Bounds on the lowest ²A₁ and ⁴E levels of He₂H₃⁴⁺ (centred tetrahedron, R = 1.5 bohr)

Three electrons move in the continuum around fixed nuclei: He(2), H(1), H(2) and H(3) form a regular tetrahedron, at a distance R from He(1) at its centre, where R = 1.5. In atomic units Ĥ = h₁ + h₂ + h₃ + 1/r₁₂ + 1/r₁₃ + 1/r₂₃, with h = −∇²/2 − 2/r_He(1) − 2/r_He(2) − 1/r_H(1) − 1/r_H(2) − 1/r_H(3). Energies omit the nuclear repulsion, 3·2/1.5 + 4/1.5 + 3·1/2.4495 + 3·2/2.4495 ≈ 10.341. The point group is C3v, with He(1) at (0, 0, 0.21), He(2) at (0, 0, −1.29) and H(1) at (1.41, 0, 0.71) and the others placed by symmetry. In each of the sectors ²A₁ (totally symmetric) and ⁴E (transforming like x), the levels are E₀ ≤ E₁ ≤ …, with each multiplet counted once. Enclose E₀.

Bounds are rounded outwards (lower ones and ρ down, upper ones up). Percentage gaps come from the printed numbers.

The simplest bound unites the centres. With the hydrogen-like g_A = −∇²/2 − 7/r_A, h = (2/7)g_He(1) + (2/7)g_He(2) + (1/7)g_H(1) + (1/7)g_H(2) + (1/7)g_H(3), so dropping the repulsion and filling each g's shells gives at least −55.125 for doublets (1s² 2s) and −36.75 for quartets (1s 2s 2p). The states of h below −1.19 are counted by the eigenvalues above 1 of its Birman–Schwinger kernel. Expanding that in 1925 Sturmians, with a bound on the rest, shows that eigenvalue number 28 is at most 0.975, so there are only 27: 10×a₁ + 8×e + a₂. Gaussian orbitals |i⟩ approximate those, and 2×a₁ + e more allow for correlation. Bounds on their residuals prove h ≥ Σ eᵢ|i⟩⟨i| − 1.19(1 − P), where P projects on all 31. These are the main ones used below, with their radius about the centre of charge, their mean inverse distance from each kind of centre (which shows where they sit) and their e:

orbital | √⟨r²⟩ | ⟨1/r_He(1)⟩ | ⟨1/r_He(2)⟩ | ⟨1/r_H(1)⟩ | e
1a₁ | 0.889 | 1.88 | 0.88 | 0.63 | −5.401
2a₁ | 1.39 | 0.95 | 1.85 | 0.48 | −4.322
1e | 1.57 | 0.80 | 0.53 | 0.70 | −3.328
3a₁ | 1.83 | 0.95 | 0.49 | 0.67 | −2.985
4a₁ | 1.8 | 0.72 | 0.70 | 0.53 | −2.499
2e | 2.0 | 0.58 | 0.63 | 0.55 | −2.397
3e | 2.2 | 0.56 | 0.47 | 0.50 | −2.149
1a₂ | 3.0 | 0.39 | 0.34 | 0.40 | −1.430

Without repulsion a configuration has its bare energy, the sum of its e. Bazley's projection restores part of the repulsion: by Cauchy–Schwarz, 1/r₁₂ is at least the operator that is (Q r₁₂ Q)⁻¹ on a set Q of orbital pairs and 0 elsewhere. One use of it is to split Ĥ into pairs, as half the sum of hᵢ + hⱼ + 2/rᵢⱼ. Each term is then above −8.514 (³A₁) as a triplet and −8.970 (¹A₁) as a singlet. That gives (3/4)(−8.514 − 8.970) ≥ −13.113 for doublets, which have on average 3/2 pairs of each kind, and (3/2)(−8.514) ≥ −12.771 for quartets, whose three pairs are all triplets. With the three projected repulsions kept together, a state with an electron outside P is only known to lie above the other two electrons' bound plus that electron's −1.19. That is a ceiling on the bounds, at −9.815 − 1.19 = −11.005 for doublets and −9.108 − 1.19 = −10.298 for quartets. With all pairs in Q, the sectors with the lowest bounds are:

sector | lowest configuration | bare | configurations | E₀ ≥
²A₁ | (1a₁)² 2a₁ | −5.401 − 5.401 − 4.322 = −15.124 | 1877 | −12.771
²E | (1a₁)² 1e | −5.401 − 5.401 − 3.328 = −14.130 | 3303 | −11.960
²A₂ | (1a₁)² 1a₂ | −5.401 − 5.401 − 1.430 = −12.232 | 1437 | ceiling
⁴E | 1a₁ 2a₁ 1e | −5.401 − 4.322 − 3.328 = −13.051 | 1494 | −11.345
⁴A₁ | 1a₁ 2a₁ 3a₁ | −5.401 − 4.322 − 2.985 = −12.708 | 781 | −11.093
⁴A₂ | 1a₁ (1e)² | −5.401 − 3.328 − 3.328 = −12.057 | 726 | −10.393

The next bare energies in ²A₁ are 1a₁ (2a₁)² at −14.045, (1a₁)² 3a₁ at −13.787 and (1a₁)² 4a₁ at −13.301. The next bare energies in ⁴E are 1a₁ 2a₁ 2e at −12.120, 1a₁ 2a₁ 3e at −11.872 and 1a₁ 1e 3a₁ at −11.714. With Q limited to pairs of the lowest orbitals (25 s in all), the ceiling and the first two levels' bounds are:

orbitals | ²A₁ ceiling | E₀ ≥ | E₁ ≥ | ⁴E ceiling | E₀ ≥ | E₁ ≥
2 | −11.088 | −12.923 | −12.884 | −10.338 | −12.477 | −11.716
4 | −11.078 | −12.911 | −12.874 | −10.338 | −11.546 | −11.431
5 | −11.043 | −12.873 | −12.353 | −10.325 | −11.533 | −11.415
8 | −11.040 | −12.854 | −11.905 | −10.320 | −11.397 | −11.280
13 | −11.033 | −12.826 | −11.877 | −10.310 | −11.366 | −10.642
19 | −11.027 | −12.816 | −11.864 | −10.308 | −11.363 | −10.531
27 | −11.024 | −12.805 | −11.847 | −10.304 | −11.355 | −10.521
28 | −11.016 | −12.795 | −11.833 | −10.301 | −11.352 | −10.518
31 | −11.005 | −12.771 | −11.805 | −10.298 | −11.345 | −10.509

For a normalized ψ of K symmetrized correlated Gaussians, λ = ⟨Ĥ⟩ is an upper bound and r = (Ĥ − λ)ψ is the residual. If λ < ρ ≤ E₁, then (Ĥ − E₀)(Ĥ − ρ) ≥ 0, which gives Temple's E₀ ≥ λ − ‖r‖²/(ρ − λ). Even with half its kinetic energy, h is certified to stay above −8. So with T the electrons' kinetic energy and any s > 0, Ĥ + c ≥ (T + s)/2 for c = 24 + s/2. Dividing the product by Ĥ + c discounts the residual's short wavelengths, and gives the weighted bound E₀ ≥ λ − μ(ρ + c)/(ρ − λ) for a certified μ ≥ 2⟨r|(T + s)⁻¹|r⟩. Both norms are rounded up far enough to cover the rounding of λ.

²A₁ has ρ = −11.805, s = 5 and c = 26.5:

K | λ | ‖r‖² | μ | Temple's bound | weighted bound | seconds
2 | −12.178 | 13.8 | 0.581 | −49.2 | −35.068 | 0.2
4 | −12.440 | 11.5 | 0.247 | −30.6 | −18.157 | 0.6
8 | −12.543 | 8.60 | 0.137 | −24.2 | −15.271 | 1.5
16 | −12.596 | 5.94 | 0.0592 | −20.11 | −13.696 | 4.6
32 | −12.625 | 4.24 | 0.0229 | −17.80 | −13.036 | 16
64 | −12.634 | 2.43 | 0.00692 | −15.57 | −12.757 | 60
128 | −12.6368 | 1.16 | 0.00184 | −14.04 | −12.6694 | 210

In the last row ρ − λ = 0.8318, so the weighted bound subtracts 0.00184·14.695/0.8318 ≤ 0.0326.

⁴E has ρ = −10.509, s = 5 and c = 26.5:

K | λ | ‖r‖² | μ | Temple's bound | weighted bound | seconds
2 | −10.878 | 10.2 | 0.472 | −38.6 | −31.333 | 0.2
4 | −11.137 | 9.78 | 0.232 | −26.8 | −17.045 | 0.5
8 | −11.222 | 6.70 | 0.0955 | −20.62 | −13.364 | 1.3
16 | −11.267 | 4.86 | 0.0411 | −17.68 | −12.135 | 4.4
32 | −11.283 | 3.03 | 0.0159 | −15.20 | −11.612 | 16
64 | −11.2902 | 1.70 | 0.00474 | −13.47 | −11.3873 | 63
128 | −11.2920 | 1.01 | 0.00139 | −12.59 | −11.3204 | 220

In the last row ρ − λ = 0.7830, so the weighted bound subtracts 0.00139·15.991/0.7830 ≤ 0.0284.

Here are the lower bounds together. In brackets is each one's gap to the best upper bound, relative to the ionization energy (the ion's ground energy, from a separate trial function, less this level's upper bound: −9.745 + 12.636 = 2.891 for ²A₁) and the mean electron repulsion (1.659 for ⁴E).

method | ²A₁ | ⁴E
united centres | −55.125 (1470%) | −36.75 (1535%)
bare | −15.124 (86%) | −13.051 (106%)
pairs | −13.113 (16%) | −12.771 (89%)
Bazley, 31 orbitals | −12.771 (4.6%) | −11.345 (3.2%)
Temple | −14.04 (49%) | −12.59 (78%)
weighted | −12.6694 (1.1%) | −11.3204 (1.7%)
E₀ ∈ | [−12.6694, −12.6368] | [−11.3204, −11.2920]

⁴E − ²A₁ is in [1.3164, 1.3774], and the first row whose bound on ⁴E proves that order is "Bazley, 31 orbitals". Adding at least 10.340 for the centres puts ²A₁ above −2.330, at least 2.517 above separated ground-state He + He⁺ + H⁺ + H⁺ + H⁺ (at most −(2 − 5/16)² − 2 ≤ −4.847, by a screened 1s² trial function). Adding at least 10.340 for the centres puts ⁴E above −0.981, at least 3.519 above separated ground-state He⁺ + He⁺ + H + H⁺ + H⁺ (−2 − 2 − 1/2 = −4.5). The lowest doublet is ²A₁, as the same methods give ²E ≥ −11.960 and at least −11.005 in every other sector. The lowest quartet is ⁴E, as the same methods give ⁴A₁ ≥ −11.093 and ⁴A₂ ≥ −10.393. The last trial functions have these means, which are not bounds (Σ runs over the electrons or their pairs, and equivalent centres are averaged):

state | kinetic energy | r₁₂ | Σ1/rᵢⱼ | Σ1/r_He(1) | Σ1/r_He(2) | Σ1/r_H(1)
²A₁ | 5.546 | 1.67 | 2.267 | 4.162 | 3.429 | 1.756
⁴E | 5.577 | 2.07 | 1.659 | 3.372 | 3.169 | 1.815